A particle in a floor plan of twelve rectangles

· · A · · ·
· B C D · ·
E F G H I J
K L · · · ·

The columns are 2, 2, 1, 3, 1 and 2 wide, and the rows, from the top, 4, 2, 3 and 2 high. Bound the lowest eigenvalue λ of the continuum −∇² in the lettered region, with ψ = 0 on its walls. Is the five-point finite-difference eigenvalue a bound here?

Bounds are rounded outwards (lower ones down, upper ones up). Gaps and percentages come from the printed bounds.

Enlarging the region lowers λ, so the enclosing 11×11 box gives λ ≥ π²(1/121 + 1/121) ≥ 0.1631. Rounding it into a disc of the same area 57 also lowers it (Faber–Krahn), so λ ≥ 2.4048²π/57 ≥ 0.3187. Along a wall-to-wall chord of length ℓ, the kinetic energy is at least π²/ℓ² per unit probability. Summed over the axis-parallel chords through a point, 1/ℓ² is 1/121 + 1/81 = 202/9801 in G; 1/121 + 1/49 = 170/5929 in F; 1/81 + 1/36 = 13/324 in C; 1/49 + 1/36 = 85/1764 in B; 1/121 + 1/25 = 146/3025 in E and H; 1/36 + 1/25 = 61/900 in D; and no less in A, I, J, K and L. So λ ≥ 202π²/9801 ≥ 0.2034.

The inscribed 6×5 rectangle BCDFGH gives λ ≤ 61π²/900 ≤ 0.6690. A better trial state mixes the normalized ground states of three rectangles, each extended by zero: u₁ on BCDFGH (6×5, level 0.6690), u₂ on EFKL (4×5, level 1.012) and u₃ on EFGHIJ (11×3, level 1.179). Where they overlap, (∫uᵢuⱼ, ∫∇uᵢ·∇uⱼ) is (0.0910, −0.0880) for u₁u₂; (0.635, 0.303) for u₁u₃; (0.294, 0.141) for u₂u₃. These are rounded to the safe side, and ψ = 5u₁ + 2u₂ + u₃ has ∫ψ² ≥ 39.346 and ∫|∇ψ|² ≤ 23.786, so λ ≤ 0.6046.

Hersch's method gives each shared edge its own number p, and adds p∫ψ² over that edge to the energy on one side and −p∫ψ² on the other, which changes nothing in total. Each rectangle then separates into intervals with these Robin coefficients at their ends (∞ at walls), and λ is at least the lowest rectangle's level. The table gives each interval's two coefficients and its ground state, with rounded constants and coordinates measured within the rectangle, and adds up the exact levels, each rounded down.

rectangle | x ends: ground state | y ends: ground state | level ≥
A | (∞, ∞): sin(πx) | (−3.06, ∞): sinh(3.06(4−y)) | 9.869 − 9.364 = 0.505
B | (∞, −0.2): sin(0.632x) | (−0.43, ∞): sin(0.320(2−y)) | 0.399 + 0.102 = 0.501
C | (0.2, 0.12): cos(0.557x − 0.34) | (−0.27, 3.06): sin(0.438(2−y) + 0.14) | 0.310 + 0.191 = 0.501
D | (−0.12, ∞): sin(0.434(3−x)) | (−0.27, ∞): sin(0.561(2−y)) | 0.188 + 0.314 = 0.502
E | (∞, −0.49): sin(0.122x) | (0.39, ∞): sin(0.694(3−y)) | 0.014 + 0.481 = 0.495
F | (0.49, 0.05): cos(0.462x − 0.82) | (0.7, 0.43): cos(0.533y − 0.92) | 0.213 + 0.284 = 0.497
G | (−0.05, 0.13): cos(0.268x + 0.18) | (∞, 0.27): sin(0.654y) | 0.071 + 0.427 = 0.498
H | (−0.13, 0.78): sin(0.262(3−x) + 0.32) | (∞, 0.27): sin(0.654y) | 0.068 + 0.427 = 0.495
I | (−0.78, 0.84): sinh(0.764(1−x) + 1.5) | (∞, ∞): sin(πy/3) | −0.584 + 1.096 = 0.512
J | (−0.84, ∞): sinh(0.765(2−x)) | (∞, ∞): sin(πy/3) | −0.585 + 1.096 = 0.511
K | (∞, −0.24): sin(0.593x) | (∞, −0.39): sin(0.397y) | 0.351 + 0.157 = 0.508
L | (0.24, ∞): sin(0.914(2−x)) | (∞, −0.7): sinh(0.570y) | 0.835 − 0.326 = 0.509

Hence λ ≥ 0.495, set by E and H. Subdividing tightens this. Each row below uses the optimal p on its grid for the lower bound, and Rayleigh–Ritz with piecewise biquadratic functions for the upper one. Graded parts grow as 1:3:5:… from both ends.

parts per side | numbers p | functions | lower | upper | gap/upper | time
1 | 14 | 29 | 0.499 | 0.564 | 12% | 5 ms
2 equal | 76 | 153 | 0.522 | 0.556 | 6.1% | 10 ms
4 equal | 344 | 689 | 0.537 | 0.553 | 2.9% | 40 ms
8 equal | 1456 | 2913 | 0.5445 | 0.5513 | 1.2% | 0.1 s
8 graded | 1456 | 2913 | 0.5471 | 0.5507 | 0.65% | 0.2 s
16 graded | 5984 | 11969 | 0.5495 | 0.5506 | 0.20% | 0.6 s

The certificate's 0.495 closes 76% of the gap between Faber–Krahn's 0.3187 and the upper bound 0.5506.

On a box, the five-point Laplacian always underestimates λ. On this region it gives, in floating point:

spacing | inner points | eigenvalue | verdict
1/2 | 185 | 0.5614 | too high
1/3 | 448 | 0.5576 | too high
1/4 | 825 | 0.5556 | too high
1/6 | 1921 | 0.5536 | too high
1/8 | 3473 | 0.5527 | too high
1/12 | 7945 | 0.5518 | too high
1/16 | 14241 | 0.5514 | too high

So it is not a lower bound here.